The one-dimensional soft-Coulomb model of H⁻

Two electrons on a continuous line repel by w(r) = 1/√(r² + 0.25), in atomic units. A nucleus of charge 1 attracts each with v(x) = −1/√(x² + 0.25). E is the lowest singlet.

Bounds, including those on v, orbital energies and Onsager's cost, are rounded outwards (lower ones down, upper ones up). Gaps come from the printed numbers.

Cutting the line at ±15 with Neumann conditions can only lower E, and v ≥ −0.067 outside. With one or two electrons out there, their repulsion dropped and the rest bounded as below, the energy is at least −1.177 − 0.067 = −1.244 or −2 × 0.067 = −0.134. So a lower bound for |x| < 15 holds on the whole line, up to −1.244.

At the nucleus, v(0) = −2. Inside the cuts, orbitals 1 to 7 have energies of at least −1.177, −0.358, −0.186, −0.108, −0.079, −0.051, −0.011. Dropping w gives E ≥ −2 × 1.177 = −2.354.

Onsager: w is positive definite, so the two electrons with countercharge 0.9 at 0 have energy ≥ 0, self-terms included. In place of their repulsion, v becomes −0.1/√(x² + 0.25), at a cost of ½(2 + 0.9²)w(0) ≤ 2.810. The new levels inside the cuts give E ≥ −2 × 0.060 − 2.810 = −2.930, worse than dropping w.

A preliminary trial state gives E ≤ −1.28. Bazley's inequality w ≥ P[P(w + c)⁻¹P]⁻¹P − c holds for any projection P and shift c > 0. If P keeps the orbital products with energy under the cutoff −1.28 + c, all others stay at or above −1.28, and a finite matrix gives the bound. For the orbitals (1,1) alone, ⟨w⟩ ≈ 1.224 would become 1/0.7451 − 0.3 ≈ 1.042 at c = 0.3. The cutoff −0.98 keeps nine singlets and gives −1.332. The best trial state's main configurations in the first eight orbitals have these uncertified weights.
orbitals | energy | in that matrix's lowest state | in the best trial state (hard-wall orbitals)
(1,1) | −2 × 1.177 = −2.354 | 0.8746 | 0.7892
(1,3) | −1.177 − 0.186 = −1.363 | 0.1077 | 0.1571
(2,2) | −2 × 0.358 = −0.716 | left out | 0.0187
(1,5) | −1.177 − 0.079 = −1.256 | 0.0055 | 0.0095
(1,7) | −1.177 − 0.011 = −1.188 | 0.0073 | 0.0073
all others | – | 0.0049 | 0.0182

Rayleigh–Ritz with walls at ±15 gives upper bounds, and gaps are relative to w's effect, 1.06.
c | cutoff | Neumann states | lower | upper | gap | time
0.3 | −0.98 | 9 | −1.332 | −1.235 | 9.2% | 90 ms
1 | −0.28 | 24 | −1.304 | −1.276 | 2.6% | 90 ms
2 | 0.72 | 102 | −1.297 | −1.285 | 1.1% | 0.13 s
5 | 3.72 | 330 | −1.2930 | −1.2910 | 0.19% | 0.31 s
15 | 13.72 | 1065 | −1.29232 | −1.29221 | 0.010% | 2.8 s
With fewer states, Neumann cuts at ±3 give −1.332 inside but only −1.510 outside, and walls there give −1.224. Neumann cuts at ±8 give −1.293 inside but only −1.302 outside, and walls there give −1.291. Altogether −1.29232 ≤ E ≤ −1.29221.

Heavier nuclei give:
nuclear charge | E
2 | [−4.0417, −4.0406]
3 | [−7.1334, −7.1318]
5 | [−13.71363, −13.71334]